Raising a lower bound one three-body moment at a time: 3 electrons in 4 orbitals of MgSi⁺ at 4.70 Å

MgSi⁺, with its nuclei 4.70 Å apart along z. We keep 3 electrons in 4 localized ROHF/cc-pVTZ orbitals of the doublet, and freeze the other 22. Filled in the mean field: 1 = s(Mg). Half filled: 2 = px(Si). Empty: 3 = pz(Si), 4 = py(Si).

Let a_p and b_p remove an up and a down electron from orbital p, and E_pq = a_p†a_q + b_p†b_q. Then H = Σ h_pq E_pq + ½ Σ (pq|rs) (E_pq E_rs − δ_qr E_ps) is defined by these rounded integrals, with h_pq = h_qp and (pq|rs) = (qp|rs) = (rs|pq). Any others are set to zero. That can drop small repulsion integrals, apart from their mean field, which we add to h. With that and the rounding, this H is only a model of the active space. Energies are in millihartree.
h11 = −785, h22 = −809, h33 = −805, h44 = −806, h13 = 25
(11|11) = 255, (11|22) = 139, (11|33) = 164, (11|44) = 139, (22|22) = 387, (22|33) = 316, (22|44) = 338, (33|33) = 330, (33|44) = 312, (44|44) = 374
(12|12) = 2, (13|13) = 38, (14|14) = 2, (23|23) = 19, (24|24) = 22, (34|34) = 19
(11|13) = 37, (22|13) = −65, (33|13) = −61, (44|13) = −63
(12|23) = −6, (14|34) = −6

E₀ is the lowest energy of this finite-basis H for N↑ = 2 up and N↓ = 1 down electrons. Write u_p = a_p†a_p and d_p = b_p†b_p for the occupations. ⟨H⟩ is linear in the moments, the expectation values of normal-ordered products, which make up the reduced density matrices (RDMs). As H is real, we can take the state to be real, so that a product and its adjoint have the same moment. Minimizing ⟨H⟩ over all values of the moments that meet a chosen set of necessary conditions is a semidefinite program, and gives a lower bound (the variational 2-RDM method, or bootstrap).

The N-representability conditions that we impose are:
- Sum rules: ⟨(N↑ − 2)X⟩ = ⟨(N↓ − 1)X⟩ = 0, where X is 1, a_p†a_q or b_p†b_q.
- Products of occupations have the moments of some probability distribution over determinants. Any other moment has the box bounds ±0.5.
- The square O†O has ⟨O†O⟩ ≥ 0 for every real combination O of the operators in a chosen basis, so that their moment matrix ⟨A†B⟩ is positive semidefinite. It has a block for each way of changing N↑ and N↓: a†a (with b†b and 1), a†b, b†a, aa, ba, bb, a†a†, a†b†, b†b†, a, b, a† and b†. Complete blocks give the P (pair), Q (hole pair) and G (particle–hole) conditions.

This H is small enough to diagonalize, so we do that first. To make a trial state, we take the main kets of the exact lowest state, and optimize and round their amplitudes. This trial state, which we don't normalize, gives an upper bound. In its kets, pq creates the singlet pair a_p†b_q† + a_q†b_p†, pp creates a_p†b_p†, and a lone p creates a_p†.
ψ = 10|11 2⟩ − 3|13 2⟩ − 2|23 1⟩ − 2|33 2⟩
Its energy is U ≈ −1858.415, and its correlation energy, counted from its first ket, is 10.4. The orbitals hold 1.81, 1.00, 0.19 and 0.00 electrons. By the gap we mean U minus the lower bound, and by a gain or loss a rise or fall of the lower bound.

Let T be a product that moves one or two electrons, and let Π project on a pattern of occupations of some spin orbitals that T leaves alone, its spectators. The Cauchy–Schwarz inequality gives |⟨ΠT⟩| ≤ √(⟨ΠT†T⟩⟨ΠTT†⟩), which is the condition from a 2×2 moment matrix. For T = a1†a2, say, T†T = u2(1 − u1) and TT† = u1(1 − u2). So the right side has the probabilities of the determinants that ΠT acts on and leads to, and our distribution gives both. With one spectator for a T that moves two electrons, or two for a T that moves one, the left sides for all the patterns share a single new three-body moment z: the average of T times the spectators' occupations. Each confines z to an interval, and if the intervals don't meet, the minimizer is ruled out.

We start with these operators in the basis:
Complete blocks: a†a†, a†b†, b†b†
The bound is then −1956.0.

At each step we add one three-body moment with its inequalities. A candidate's conflict is the highest lower end of its intervals minus the lowest upper end, which is never positive in a true state. We work it out for every new moment whose patterns can all occur. Where it is positive, we shortlist the moments with the largest conflicts, the best by a cheap score that uses ψ, and a few at random. We try each candidate by solving again, and keep the best. Those that we show or work through are picked afterwards: the winner, and a random sample of the others. Choices are made before rounding, and ties or very near ties are broken arbitrarily. Gains, losses and computed bounds follow from the rounded gaps, so a very small gain or loss shows as zero. Moments, matrix entries, weights and other diagnostics are each rounded from unrounded values, so they can disagree in the last digits, or show as zero when small. Numbers are computed in floating point unless they are called proved. Proved bounds are rounded outwards, and the windows between them come from the printed numbers, as do percentages. By the minimizer we mean the optimal moments, taken near their analytic centre if they aren't unique.

Step 1. The gap is 97.6. We try 14 candidates, and show 11.
The off-diagonal moments that lower the minimizer's energy most, relative to ψ, are ⟨u2a1†a3⟩ = 0.13 (−0.24 in ψ; coefficient −118 in ⟨H⟩, counting every term with this moment), ⟨d3a1†a3⟩ = 0.26 (0.02 in ψ; coefficient −122 in ⟨H⟩), ⟨a2†b4†b2a4⟩ = −0.5 (0.00 in ψ; coefficient 44 in ⟨H⟩) and ⟨a3†b4†b3a4⟩ = −0.5 (0.00 in ψ; coefficient 38 in ⟨H⟩).
The minimizer's likeliest determinants have these probabilities (and in ψ): u1u2d1 0.50 (0.85), u1u4d1 0.38 (0.0000), u3u4d2 0.035 (0.0000), u1u3d2 0.032 (0.034), u3u4d1 0.024 (0.0000), u2u3d1 0.023 (0.076), u2u3d4 0.0089 (0.0000).
(a) Take T = a1†a3 and z = ⟨u2d3T⟩. The minimizer has ⟨T⟩ = −0.02 (−0.24 in ψ; coefficient 50 in ⟨H⟩), ⟨u2T⟩ = 0.13 (−0.24 in ψ; coefficient −118 in ⟨H⟩) and ⟨d3T⟩ = 0.26 (0.02 in ψ; coefficient −122 in ⟨H⟩).
For u2 = 1 and d3 = 1, |z| ≤ √(0 × 0.0043) = 0.00.
For u2 = 1 and d3 = 0, |⟨u2T⟩ − z| ≤ √(0.032 × 0.50) = 0.13, so 0.00 ≤ z ≤ 0.26.
For u2 = 0 and d3 = 1, |⟨d3T⟩ − z| ≤ √(0 × 0) = 0.00, so 0.26 ≤ z ≤ 0.26.
For u2 = 0 and d3 = 0, |⟨T⟩ − ⟨u2T⟩ − ⟨d3T⟩ + z| ≤ √(0.059 × 0.38) = 0.15, so 0.26 ≤ z ≤ 0.56.
The conflict is 0.26, and adding z gains 1.8.
(b) Take T = a2†b1†b2a3 and z = ⟨u1T⟩. The minimizer has ⟨T⟩ = 0.241 (0.17 in ψ; coefficient −12 in ⟨H⟩).
For u1 = 1, |z| ≤ √(0.0321 × 0.495) = 0.126.
For u1 = 0, |⟨T⟩ − z| ≤ √(0.035 × 0) = 0.000, so 0.241 ≤ z ≤ 0.241.
The conflict is 0.115, and adding z gains 0.6.
Other candidates:
T | spectators | conflict | gain
a1†b2†b3a2 | u4 | 0.12 | 0.3
a2†b2†b4a4 | u1 | 0.24 | 1.6
a2†b2†b4a4 | u3 | 0.24 | 1.6
a2†b3†b2a3 | u1 | 0.49 | 16.0
a3†b3†b4a4 | u1 | 0.43 | 1.3
a3†b3†b4a4 | u2 | 0.43 | 1.3
a2†b4†b2a4 | u1 | 0.48 | 19.8
a2†b4†b2a4 | u3 | 0.48 | 19.8
a3†b4†b3a4 | u2 | 0.50 | 17.9
We keep T = a2†b4†b2a4 with spectator u1.

Step 2. The gap is 77.8. We try 14 candidates, and show 9.
(a) Take T = b1†b3 and z = ⟨u1u3T⟩. The minimizer has ⟨T⟩ = 0.07 (−0.03 in ψ; coefficient 50 in ⟨H⟩), ⟨u1T⟩ = −0.03 (−0.08 in ψ; coefficient 74 in ⟨H⟩) and ⟨u3T⟩ = 0.33 (0.05 in ψ; coefficient −122 in ⟨H⟩).
For u1 = 1 and u3 = 1, |z| ≤ √(0 × 0) = 0.00.
For u1 = 1 and u3 = 0, |⟨u1T⟩ − z| ≤ √(0 × 0.82) = 0.00, so −0.03 ≤ z ≤ −0.03.
For u1 = 0 and u3 = 1, |⟨u3T⟩ − z| ≤ √(0 × 0) = 0.00, so 0.33 ≤ z ≤ 0.33.
For u1 = 0 and u3 = 0, |⟨T⟩ − ⟨u1T⟩ − ⟨u3T⟩ + z| ≤ √(0 × 0.026) = 0.00, so 0.23 ≤ z ≤ 0.23.
The conflict is 0.36, and adding z gains 3.4.
(b) Take T = a3†b4†b3a4 and z = ⟨u1T⟩. The minimizer has ⟨T⟩ = −0.50 (0.00 in ψ; coefficient 38 in ⟨H⟩).
For u1 = 1, |z| ≤ √(0 × 0) = 0.00.
For u1 = 0, |⟨T⟩ − z| ≤ √(0 × 0.032) = 0.00, so −0.50 ≤ z ≤ −0.50.
The conflict is 0.50, and adding z gains 18.3.
Other candidates:
T | spectators | conflict | gain
a1†a3 | u4, d3 | 0.33 | 2.2
b1†b3 | u2, u3 | 0.41 | 3.0
a2†b3†b2a3 | u1 | 0.50 | 16.2
a2†b3†b2a3 | u4 | 0.50 | 16.2
a3†b3†b4a4 | u1 | 0.50 | 0.8
a3†b3†b4a4 | u2 | 0.50 | 0.8
a3†b4†b3a4 | u2 | 0.50 | 18.3
We keep T = a3†b4†b3a4 with spectator u1.

Step 3. The gap is 59.5. We try 15 candidates, and show 9.
Off the diagonal, the energy is lowered most by ⟨u2a1†a3⟩ = 0.08 (−0.24 in ψ; coefficient −118 in ⟨H⟩), ⟨d2b1†b3⟩ = 0.28 (0.00 in ψ; coefficient −118 in ⟨H⟩), ⟨d3a1†a3⟩ = 0.28 (0.02 in ψ; coefficient −122 in ⟨H⟩) and ⟨u3b1†b3⟩ = 0.28 (0.05 in ψ; coefficient −122 in ⟨H⟩).
(a) Take T = b1†b3 and z = ⟨u1u3T⟩. The minimizer has ⟨T⟩ = 0.01 (−0.03 in ψ; coefficient 50 in ⟨H⟩), ⟨u1T⟩ = −0.10 (−0.085 in ψ; coefficient 74 in ⟨H⟩) and ⟨u3T⟩ = 0.28 (0.05 in ψ; coefficient −122 in ⟨H⟩).
For u1 = 1 and u3 = 1, |z| ≤ √(0 × 0) = 0.00.
For u1 = 1 and u3 = 0, |⟨u1T⟩ − z| ≤ √(0 × 0.80) = 0.00, so −0.10 ≤ z ≤ −0.10.
For u1 = 0 and u3 = 1, |⟨u3T⟩ − z| ≤ √(0 × 0) = 0.00, so 0.28 ≤ z ≤ 0.28.
For u1 = 0 and u3 = 0, |⟨T⟩ − ⟨u1T⟩ − ⟨u3T⟩ + z| ≤ √(0.012 × 0.038) = 0.02, so 0.15 ≤ z ≤ 0.19.
The conflict is 0.38, and adding z gains 2.7.
(b) Take T = a2†b3†b2a3 and z = ⟨u1T⟩. The minimizer has ⟨T⟩ = −0.50 (−0.02 in ψ; coefficient 38 in ⟨H⟩).
For u1 = 1, |z| ≤ √(0 × 0) = 0.00.
For u1 = 0, |⟨T⟩ − z| ≤ √(0.046 × 0.012) = 0.02, so −0.52 ≤ z ≤ −0.48.
The conflict is 0.48, and adding z gains 15.7.
Other candidates:
T | spectators | conflict | gain
a1†a3 | u2, d3 | 0.28 | 2.0
a1†a3 | u2, d4 | 0.11 | 0.1
b1†b3 | u1, u2 | 0.25 | 2.2
b1†b3 | u2, u3 | 0.34 | 2.1
a1†b1†b3a3 | u2 | 0.29 | 2.2
a2†b3†b2a3 | u4 | 0.48 | 15.7
a3†b3†b4a4 | u2 | 0.42 | 0.4
We keep T = a2†b3†b2a3 with spectator u1.

Step 4. The gap is 43.8. We try 16 candidates, and show 11.
The minimizer's likeliest determinants have these probabilities (and in ψ): u1u2d1 0.54 (0.85), u1u4d1 0.19 (0.0000), u2u4d1 0.090 (0.0000), u3u4d2 0.042 (0.0000), u2u3d4 0.038 (0.0000), u2u4d3 0.028 (0.0000), u1u3d4 0.028 (0.0000).
(a) Take T = a1†a3 and z = ⟨u4d1T⟩. The minimizer has ⟨T⟩ = −0.16 (−0.24 in ψ; coefficient 50 in ⟨H⟩), ⟨u4T⟩ = −0.10 (0.00 in ψ; coefficient −114 in ⟨H⟩) and ⟨d1T⟩ = −0.25 (−0.2542 in ψ; coefficient 74 in ⟨H⟩).
For u4 = 1 and d1 = 1, |z| ≤ √(0 × 0.19) = 0.00.
For u4 = 1 and d1 = 0, |⟨u4T⟩ − z| ≤ √(0.042 × 0.028) = 0.03, so −0.13 ≤ z ≤ −0.07.
For u4 = 0 and d1 = 1, |⟨d1T⟩ − z| ≤ √(0 × 0.54) = 0.00, so −0.25 ≤ z ≤ −0.25.
For u4 = 0 and d1 = 0, |⟨T⟩ − ⟨u4T⟩ − ⟨d1T⟩ + z| ≤ √(0.038 × 0.015) = 0.02, so −0.21 ≤ z ≤ −0.17.
The conflict is 0.25, and adding z gains 1.1.
(b) Take T = a1†b1†b3a3 and z = ⟨u2T⟩. The minimizer has ⟨T⟩ = −0.30 (−0.17 in ψ; coefficient 76 in ⟨H⟩).
For u2 = 1, |z| ≤ √(0 × 0.54) = 0.00.
For u2 = 0, |⟨T⟩ − z| ≤ √(0 × 0.19) = 0.00, so −0.30 ≤ z ≤ −0.30.
The conflict is 0.30, and adding z gains 3.2.
Other candidates:
T | spectators | conflict | gain
b1†b3 | u1, u3 | 0.28 | 2.3
b1†b3 | u2, u3 | 0.22 | 1.5
a1†b1†b3a3 | u4 | 0.30 | 3.2
a2†b2†b4a4 | u3 | 0.22 | 1.6
a1†b3†b2a2 | u4 | 0.019 | 0.0
a3†b3†b4a4 | u1 | 0.50 | 0.7
a3†b3†b4a4 | u2 | 0.50 | 0.7
a1†b4†b3a4 | u2 | 0.29 | 2.8
a1†b4†b3a4 | u3 | 0.29 | 2.8
We keep T = a1†b1†b3a3 with spectator u2.

Step 5. The gap is 40.6. We try 14 candidates, and show 9.
Off the diagonal, the energy is lowered most by ⟨d2b1†b3⟩ = 0.29 (0.00 in ψ; coefficient −118 in ⟨H⟩), ⟨u2a1†a3⟩ = 0.01 (−0.24 in ψ; coefficient −118 in ⟨H⟩), ⟨a3†b3†b4a4⟩ = −0.5 (0.00 in ψ; coefficient 38 in ⟨H⟩) and ⟨a2†b2†b4a4⟩ = −0.29 (0.00 in ψ; coefficient 44 in ⟨H⟩).
Take T = a1†b4†b3a4 and z = ⟨u2T⟩. The minimizer has ⟨T⟩ = 0.27 (0.00 in ψ; coefficient −12 in ⟨H⟩).
For u2 = 1, |z| ≤ √(0 × 0) = 0.00.
For u2 = 0, |⟨T⟩ − z| ≤ √(0.013 × 0.046) = 0.02, so 0.25 ≤ z ≤ 0.29.
The conflict is 0.25, and adding z gains 2.1.
Other candidates:
T | spectators | conflict | gain
a1†a3 | u2, d3 | 0.12 | 0.5
a1†a3 | u4, d3 | 0.12 | 0.5
a2†b1†b2a3 | u1 | 0.22 | 0.7
a2†b1†b2a3 | u4 | 0.22 | 0.7
a1†b2†b1a2 | u3 | 0.062 | 0.3
a2†b2†b4a4 | u1 | 0.29 | 1.5
a2†b2†b4a4 | u3 | 0.29 | 1.5
a3†b3†b4a4 | u2 | 0.50 | 0.6
We keep T = a1†b4†b3a4 with spectator u2.

Step 6. The gap is 38.5. We try 15 candidates, and show 10.
Take T = a1†a3 and z = ⟨u2d1T⟩. The minimizer has ⟨T⟩ = −0.162 (−0.24 in ψ; coefficient 50 in ⟨H⟩), ⟨u2T⟩ = 0.023 (−0.24 in ψ; coefficient −118 in ⟨H⟩) and ⟨d1T⟩ = −0.196 (−0.25 in ψ; coefficient 74 in ⟨H⟩).
For u2 = 1 and d1 = 1, |z| ≤ √(0 × 0.33) = 0.000.
For u2 = 1 and d1 = 0, |⟨u2T⟩ − z| ≤ √(0.012 × 0) = 0.000, so 0.023 ≤ z ≤ 0.023.
For u2 = 0 and d1 = 1, |⟨d1T⟩ − z| ≤ √(0.0359 × 0.498) = 0.134, so −0.330 ≤ z ≤ −0.062.
For u2 = 0 and d1 = 0, |⟨T⟩ − ⟨u2T⟩ − ⟨d1T⟩ + z| ≤ √(0.0286 × 0.031) = 0.030, so −0.041 ≤ z ≤ 0.019.
The conflict is 0.085, and adding z gains 0.4.
Other candidates:
T | spectators | conflict | gain
b1†b3 | u2, u3 | 0.087 | 0.1
a2†b2†b1a3 | u4 | 0.051 | 0.1
a2†b2†b3a3 | u1 | 0.50 | 0.6
a2†b2†b3a3 | u4 | 0.50 | 0.6
a2†b2†b4a4 | u1 | 0.27 | 1.7
a2†b2†b4a4 | u3 | 0.27 | 1.7
a1†b3†b4a4 | u2 | 0.023 | 0.0
a3†b3†b4a4 | u1 | 0.11 | 0.3
a3†b3†b4a4 | u2 | 0.11 | 0.3
We keep T = a2†b2†b4a4 with spectator u1.

Step 7. The gap is 36.8. We try 14 candidates, and show 6.
Off the diagonal, the energy is lowered most by ⟨d2b1†b3⟩ = 0.28 (0.00 in ψ; coefficient −118 in ⟨H⟩), ⟨u2a1†a3⟩ = −0.06 (−0.24 in ψ; coefficient −118 in ⟨H⟩), ⟨a2†b2†b3a3⟩ = −0.5 (0.00 in ψ; coefficient 38 in ⟨H⟩) and ⟨a3†b3†b4a4⟩ = −0.41 (0.00 in ψ; coefficient 38 in ⟨H⟩).
The minimizer's likeliest determinants have these probabilities (and in ψ): u1u4d1 0.47 (0.0000), u1u2d1 0.37 (0.85), u2u4d1 0.037 (0.0000), u1u3d4 0.035 (0.0000), u1u4d2 0.024 (0.0000), u3u4d3 0.023 (0.0000), u1u2d4 0.021 (0.0000).
(a) Take T = a1†a3 and z = ⟨u2d3T⟩. The minimizer has ⟨T⟩ = −0.170 (−0.24 in ψ; coefficient 50 in ⟨H⟩), ⟨u2T⟩ = −0.062 (−0.24 in ψ; coefficient −118 in ⟨H⟩) and ⟨d3T⟩ = 0.010 (0.017 in ψ; coefficient −122 in ⟨H⟩).
For u2 = 1 and d3 = 1, |z| ≤ √(0.010 × 0) = 0.000.
For u2 = 1 and d3 = 0, |⟨u2T⟩ − z| ≤ √(0.00022 × 0.39) = 0.009, so −0.071 ≤ z ≤ −0.053.
For u2 = 0 and d3 = 1, |⟨d3T⟩ − z| ≤ √(0.023 × 0.0151) = 0.019, so −0.009 ≤ z ≤ 0.029.
For u2 = 0 and d3 = 0, |⟨T⟩ − ⟨u2T⟩ − ⟨d3T⟩ + z| ≤ √(0.00019 × 0.49) = 0.010, so 0.108 ≤ z ≤ 0.128.
The conflict is 0.161, and adding z gains 0.3.
(b) Take T = a1†b2†b3a2 and z = ⟨u4T⟩. The minimizer has ⟨T⟩ = 0.173 (0.03 in ψ; coefficient −12 in ⟨H⟩).
For u4 = 1, |z| ≤ √(0.00047 × 0.024) = 0.003.
For u4 = 0, |⟨T⟩ − z| ≤ √(0.010 × 0) = 0.000, so 0.173 ≤ z ≤ 0.173.
The conflict is 0.170, and adding z gains 0.8.
Other candidates:
T | spectators | conflict | gain
a1†a3 | u2, d1 | 0.20 | 0.4
a3†b1†b4a4 | u1 | 0.13 | 0.0
a1†b2†b3a2 | u3 | 0.17 | 0.8
a2†b2†b3a3 | u1 | 0.50 | 7.2
We keep T = a2†b2†b3a3 with spectator u1.

Step 8. The gap is 29.57. We try 14 candidates, and show 10.
(a) Take T = a2†b1†b2a3 and z = ⟨u4T⟩. The minimizer has ⟨T⟩ = 0.39 (0.17 in ψ; coefficient −12 in ⟨H⟩).
For u4 = 1, |z| ≤ √(0.013 × 0.067) = 0.03.
For u4 = 0, |⟨T⟩ − z| ≤ √(0 × 0.27) = 0.00, so 0.39 ≤ z ≤ 0.39.
The conflict is 0.36, and adding z gains 2.44.
(b) Take T = a3†b3†b4a4 and z = ⟨u1T⟩. The minimizer has ⟨T⟩ = −0.50 (0.00 in ψ; coefficient 38 in ⟨H⟩).
For u1 = 1, |z| ≤ √(0 × 0) = 0.00.
For u1 = 0, |⟨T⟩ − z| ≤ √(0 × 0.014) = 0.00, so −0.50 ≤ z ≤ −0.50.
The conflict is 0.50, and adding z gains 13.30.
Other candidates:
T | spectators | conflict | gain
a1†a3 | u2, d1 | 0.31 | 0.82
a1†b2†b3a2 | u4 | 0.19 | 0.93
a2†b2†b1a3 | u1 | 0.30 | 0.82
a2†b2†b1a3 | u4 | 0.30 | 0.82
a1†b3†b1a3 | u2 | 0.13 | 0.39
a1†b3†b1a3 | u4 | 0.13 | 0.39
a3†b3†b4a4 | u2 | 0.50 | 13.30
a3†b4†b1a4 | u1 | 0.23 | 1.56
We keep T = a3†b3†b4a4 with spectator u1.

Step 9. The gap is 16.27. We try 14 candidates, and show 8.
Take T = a2†b1†b2a3 and z = ⟨u1T⟩. The minimizer has ⟨T⟩ = 0.44 (0.17 in ψ; coefficient −12 in ⟨H⟩).
For u1 = 1, |z| ≤ √(0 × 0) = 0.00.
For u1 = 0, |⟨T⟩ − z| ≤ √(0.011 × 0.14) = 0.04, so 0.40 ≤ z ≤ 0.48.
The conflict is 0.40, and adding z gains 3.49.
Other candidates:
T | spectators | conflict | gain
a1†a3 | u2, d3 | 0.19 | 0.51
a1†a3 | u4, d3 | 0.19 | 0.51
a2†b2†b1a3 | u1 | 0.35 | 1.89
a2†b2†b1a3 | u4 | 0.35 | 1.89
a1†b3†b1a3 | u2 | 0.18 | 1.12
a1†b3†b1a3 | u4 | 0.18 | 1.12
a3†b4†b1a4 | u2 | 0.13 | 0.69
We keep T = a2†b1†b2a3 with spectator u1.

Step 10. The gap is 12.78. We try 15 candidates, and show 8.
The minimizer's likeliest determinants have these probabilities (and in ψ): u1u4d1 0.28 (0.0000), u1u2d1 0.24 (0.85), u2u4d1 0.14 (0.0000), u1u2d4 0.063 (0.0000), u1u3d2 0.046 (0.034), u1u4d2 0.044 (0.0000), u1u2d3 0.041 (0.0085).
(a) Take T = b1†b3 and z = ⟨u1u4T⟩. The minimizer has ⟨T⟩ = 0.013 (−0.03 in ψ; coefficient 50 in ⟨H⟩), ⟨u1T⟩ = −0.137 (−0.08 in ψ; coefficient 74 in ⟨H⟩) and ⟨u4T⟩ = −0.023 (0.000 in ψ; coefficient −126 in ⟨H⟩).
For u1 = 1 and u4 = 1, |z| ≤ √(0.0029 × 0.28) = 0.028.
For u1 = 1 and u4 = 0, |⟨u1T⟩ − z| ≤ √(0.0406 × 0.238) = 0.098, so −0.235 ≤ z ≤ −0.039.
For u1 = 0 and u4 = 1, |⟨u4T⟩ − z| ≤ √(0.0457 × 0.171) = 0.088, so −0.111 ≤ z ≤ 0.065.
For u1 = 0 and u4 = 0, |⟨T⟩ − ⟨u1T⟩ − ⟨u4T⟩ + z| ≤ √(0.023 × 0) = 0.000, so −0.173 ≤ z ≤ −0.173.
The conflict is 0.145, and adding z gains 1.19.
(b) Take T = a3†b4†b1a4 and z = ⟨u2T⟩. The minimizer has ⟨T⟩ = 0.38 (0.00 in ψ; coefficient −12 in ⟨H⟩).
For u2 = 1, |z| ≤ √(0.14 × 0.019) = 0.05.
For u2 = 0, |⟨T⟩ − z| ≤ √(0.28 × 0.0058) = 0.04, so 0.34 ≤ z ≤ 0.42.
The conflict is 0.29, and adding z gains 0.69.
Other candidates:
T | spectators | conflict | gain
a1†a3 | u2, d1 | 0.14 | 0.48
a1†a3 | u4, d1 | 0.14 | 0.48
a1†b2†b3a2 | u3 | 0.22 | 0.22
a1†b3†b1a3 | u2 | 0.17 | 0.95
a1†b3†b1a3 | u4 | 0.17 | 0.95
a1†b3†b2a2 | u4 | 0.15 | 0.17
We keep T = b1†b3 with spectators u1 and u4.

Step 11. The gap is 11.59. We try 14 candidates, and show 7.
(a) Take T = a1†b2†b3a2 and z = ⟨u3T⟩. The minimizer has ⟨T⟩ = 0.29 (0.03 in ψ; coefficient −12 in ⟨H⟩).
For u3 = 1, |z| ≤ √(0.012 × 0.037) = 0.02.
For u3 = 0, |⟨T⟩ − z| ≤ √(0.018 × 0.072) = 0.04, so 0.25 ≤ z ≤ 0.33.
The conflict is 0.23, and adding z gains 0.33.
(b) Take T = a3†b4†b1a4 and z = ⟨u1T⟩. The minimizer has ⟨T⟩ = 0.37 (0.00 in ψ; coefficient −12 in ⟨H⟩).
For u1 = 1, |z| ≤ √(0.36 × 0.013) = 0.07.
For u1 = 0, |⟨T⟩ − z| ≤ √(0.14 × 0.0043) = 0.02, so 0.35 ≤ z ≤ 0.39.
The conflict is 0.28, and adding z gains 1.07.
Other candidates:
T | spectators | conflict | gain
a1†a3 | u2, d1 | 0.18 | 0.45
a1†a3 | u2, d4 | 0.058 | 0.00
a1†a3 | u4, d1 | 0.18 | 0.45
a1†a3 | u4, d3 | 0.22 | 0.33
a1†b2†b3a2 | u4 | 0.23 | 0.33
We keep T = a3†b4†b1a4 with spectator u1.

Step 12. The gap is 10.52. We try 12 candidates, and show 7.
(a) Take T = a1†a3 and z = ⟨u4d1T⟩. The minimizer has ⟨T⟩ = −0.267 (−0.237 in ψ; coefficient 50 in ⟨H⟩), ⟨u4T⟩ = −0.255 (0.00 in ψ; coefficient −114 in ⟨H⟩) and ⟨d1T⟩ = −0.347 (−0.25 in ψ; coefficient 74 in ⟨H⟩).
For u4 = 1 and d1 = 1, |z| ≤ √(0.0465 × 0.514) = 0.155.
For u4 = 1 and d1 = 0, |⟨u4T⟩ − z| ≤ √(0.0612 × 0.092) = 0.075, so −0.330 ≤ z ≤ −0.180.
For u4 = 0 and d1 = 1, |⟨d1T⟩ − z| ≤ √(0 × 0) = 0.000, so −0.347 ≤ z ≤ −0.347.
For u4 = 0 and d1 = 0, |⟨T⟩ − ⟨u4T⟩ − ⟨d1T⟩ + z| ≤ √(0.0040 × 0.042) = 0.013, so −0.348 ≤ z ≤ −0.322.
The conflict is 0.192, and adding z gains 0.72.
(b) Take T = a1†b2†b3a2 and z = ⟨u3T⟩. The minimizer has ⟨T⟩ = 0.38 (0.03 in ψ; coefficient −12 in ⟨H⟩).
For u3 = 1, |z| ≤ √(0 × 0) = 0.00.
For u3 = 0, |⟨T⟩ − z| ≤ √(0.015 × 0.046) = 0.03, so 0.35 ≤ z ≤ 0.41.
The conflict is 0.35, and adding z gains 2.20.
Other candidates:
T | spectators | conflict | gain
a1†a3 | u4, d3 | 0.21 | 0.24
a1†b2†b3a2 | u4 | 0.35 | 2.20
a2†b2†b1a3 | u4 | 0.32 | 0.57
a1†b3†b2a2 | u3 | 0.16 | 0.93
a1†b3†b2a2 | u4 | 0.16 | 0.93
We keep T = a1†b2†b3a2 with spectator u3.

Step 13. The gap is 8.32. We try 13 candidates, and show 8.
The minimizer's likeliest determinants have these probabilities (and in ψ): u1u4d1 0.44 (0.0000), u2u4d1 0.15 (0.0000), u1u2d4 0.065 (0.0000), u1u3d4 0.062 (0.0000), u1u4d3 0.060 (0.0000), u1u4d2 0.059 (0.0000), u1u2d1 0.050 (0.85).
(a) Take T = a1†a3 and z = ⟨u4d3T⟩. The minimizer has ⟨T⟩ = −0.245 (−0.237 in ψ; coefficient 50 in ⟨H⟩), ⟨u4T⟩ = −0.203 (0.00 in ψ; coefficient −114 in ⟨H⟩) and ⟨d3T⟩ = 0.100 (0.02 in ψ; coefficient −122 in ⟨H⟩).
For u4 = 1 and d3 = 1, |z| ≤ √(0.0463 × 0.060) = 0.053.
For u4 = 1 and d3 = 0, |⟨u4T⟩ − z| ≤ √(0.0284 × 0.494) = 0.118, so −0.321 ≤ z ≤ −0.085.
For u4 = 0 and d3 = 1, |⟨d3T⟩ − z| ≤ √(0.0035 × 0.0025) = 0.003, so 0.097 ≤ z ≤ 0.103.
For u4 = 0 and d3 = 0, |⟨T⟩ − ⟨u4T⟩ − ⟨d3T⟩ + z| ≤ √(0.0114 × 0.116) = 0.036, so 0.106 ≤ z ≤ 0.178.
The conflict is 0.191, and adding z gains 0.43.
(b) Take T = b1†b3 and z = ⟨u2u3T⟩. The minimizer has ⟨T⟩ = −0.037 (−0.0339 in ψ; coefficient 50 in ⟨H⟩), ⟨u2T⟩ = 0.175 (−0.03 in ψ; coefficient −130 in ⟨H⟩) and ⟨u3T⟩ = −0.047 (0.05 in ψ; coefficient −122 in ⟨H⟩).
For u2 = 1 and u3 = 1, |z| ≤ √(0.0035 × 0.0050) = 0.004.
For u2 = 1 and u3 = 0, |⟨u2T⟩ − z| ≤ √(0.0247 × 0.200) = 0.070, so 0.105 ≤ z ≤ 0.245.
For u2 = 0 and u3 = 1, |⟨u3T⟩ − z| ≤ √(0.046 × 0.0221) = 0.032, so −0.079 ≤ z ≤ −0.015.
For u2 = 0 and u3 = 0, |⟨T⟩ − ⟨u2T⟩ − ⟨u3T⟩ + z| ≤ √(0.0597 × 0.435) = 0.161, so 0.004 ≤ z ≤ 0.326.
The conflict is 0.120, and adding z gains 0.08.
Other candidates:
T | spectators | conflict | gain
a1†a3 | u2, d1 | 0.24 | 1.21
a1†a3 | u2, d3 | 0.19 | 0.43
a1†a3 | u4, d2 | 0.19 | 0.58
a1†a3 | u4, d4 | 0.15 | 0.14
b1†b3 | u1, u3 | 0.10 | 0.36
b1†b3 | u2, u4 | 0.10 | 0.14
We keep T = a1†a3 with spectators u2 and d1.

Step 14. The gap is 7.11. We try 14 candidates, and show 10.
(a) Take T = a2†b2†b1a3 and z = ⟨u1T⟩. The minimizer has ⟨T⟩ = 0.34 (0.00 in ψ; coefficient −12 in ⟨H⟩).
For u1 = 1, |z| ≤ √(0 × 0) = 0.00.
For u1 = 0, |⟨T⟩ − z| ≤ √(0.10 × 0.00056) = 0.01, so 0.33 ≤ z ≤ 0.35.
The conflict is 0.33, and adding z gains 0.28.
(b) Take T = a2†b2†b1a3 and z = ⟨u4T⟩. The minimizer has ⟨T⟩ = 0.34 (0.00 in ψ; coefficient −12 in ⟨H⟩).
For u4 = 1, |z| ≤ √(0.10 × 0.00056) = 0.01.
For u4 = 0, |⟨T⟩ − z| ≤ √(0 × 0) = 0.00, so 0.34 ≤ z ≤ 0.34.
The conflict is 0.33, and adding z gains 0.28.
Other candidates:
T | spectators | conflict | gain
a1†a3 | u2, d2 | 0.23 | 0.54
a1†a3 | u2, d4 | 0.33 | 0.56
a1†a3 | u4, d2 | 0.23 | 0.54
a1†a3 | u4, d4 | 0.33 | 0.56
b1†b3 | u1, u3 | 0.15 | 0.19
b1†b3 | u2, u3 | 0.17 | 0.08
a3†b1†b4a4 | u1 | 0.029 | 0.02
a3†b1†b4a4 | u2 | 0.029 | 0.02
We keep T = a1†a3 with spectators u2 and d4.

Step 15. The gap is 6.55. We try 12 candidates, and show 8.
(a) Take T = a1†b1†b2a2 and z = ⟨u3T⟩. The minimizer has ⟨T⟩ = −0.104 (0.00 in ψ; coefficient 4 in ⟨H⟩).
For u3 = 1, |z| ≤ √(0 × 0) = 0.000.
For u3 = 0, |⟨T⟩ − z| ≤ √(0.00036 × 0.30) = 0.010, so −0.114 ≤ z ≤ −0.094.
The conflict is 0.094, and adding z gains 0.20.
(b) Take T = a1†b3†b2a2 and z = ⟨u4T⟩. The minimizer has ⟨T⟩ = 0.147 (0.00 in ψ; coefficient −12 in ⟨H⟩).
For u4 = 1, |z| ≤ √(0.00036 × 0.030) = 0.003.
For u4 = 0, |⟨T⟩ − z| ≤ √(0 × 0) = 0.000, so 0.147 ≤ z ≤ 0.147.
The conflict is 0.144, and adding z gains 0.03.
Other candidates:
T | spectators | conflict | gain
a1†a3 | u2, d2 | 0.070 | 0.07
a1†b1†b2a2 | u4 | 0.093 | 0.20
a3†b1†b4a4 | u1 | 0.12 | 0.01
a2†b2†b1a3 | u1 | 0.16 | 0.03
a1†b3†b4a4 | u2 | 0.11 | 0.00
a1†b3†b4a4 | u3 | 0.11 | 0.00
We keep T = a1†b1†b2a2 with spectator u3.

With 15 three-body moments, the bound is −1864.77 and the gap is 6.35. We stop here to keep the program small. This is what each of the earlier moments is now worth:
T | spectators | gain when added | loss if removed now
a2†b4†b2a4 | u1 | 19.8 | 20.51
a3†b4†b3a4 | u1 | 18.3 | 18.60
a2†b3†b2a3 | u1 | 15.7 | 17.18
a1†b1†b3a3 | u2 | 3.2 | 4.16
a1†b4†b3a4 | u2 | 2.1 | 3.97
a2†b2†b4a4 | u1 | 1.7 | 17.27
a2†b2†b3a3 | u1 | 7.2 | 15.25
a3†b3†b4a4 | u1 | 13.30 | 15.29
a2†b1†b2a3 | u1 | 3.49 | 1.83
b1†b3 | u1, u4 | 1.19 | 0.76
a3†b4†b1a4 | u1 | 1.07 | 3.74
a1†b2†b3a2 | u3 | 2.20 | 1.74
a1†a3 | u2, d1 | 1.21 | 1.23
a1†a3 | u2, d4 | 0.56 | 0.23
Adding all the 225 other such moments whose patterns can all occur would leave a gap of 1.980.
For comparison, complete P, Q and G conditions with our distribution over determinants but none of these inequalities would leave a gap of 0.118. Adding the T1 and T2 conditions as well, ⟨O†O + OO†⟩ ≥ 0 for every cubic O, would leave 0.118.

The sum-of-squares certificate for the conditions that we chose, rounded to rational numbers and verified in exact arithmetic, proves E₀ ≥ −1864.77.

With the trial state, we have proved −1864.77 ≤ E₀ ≤ −1858.41, a window of 6.36, or 61% of ψ's correlation energy. Our earlier diagonalization gave E₀ ≈ −1858.53, so the lower bound is off by 6.24 and the upper by 0.12.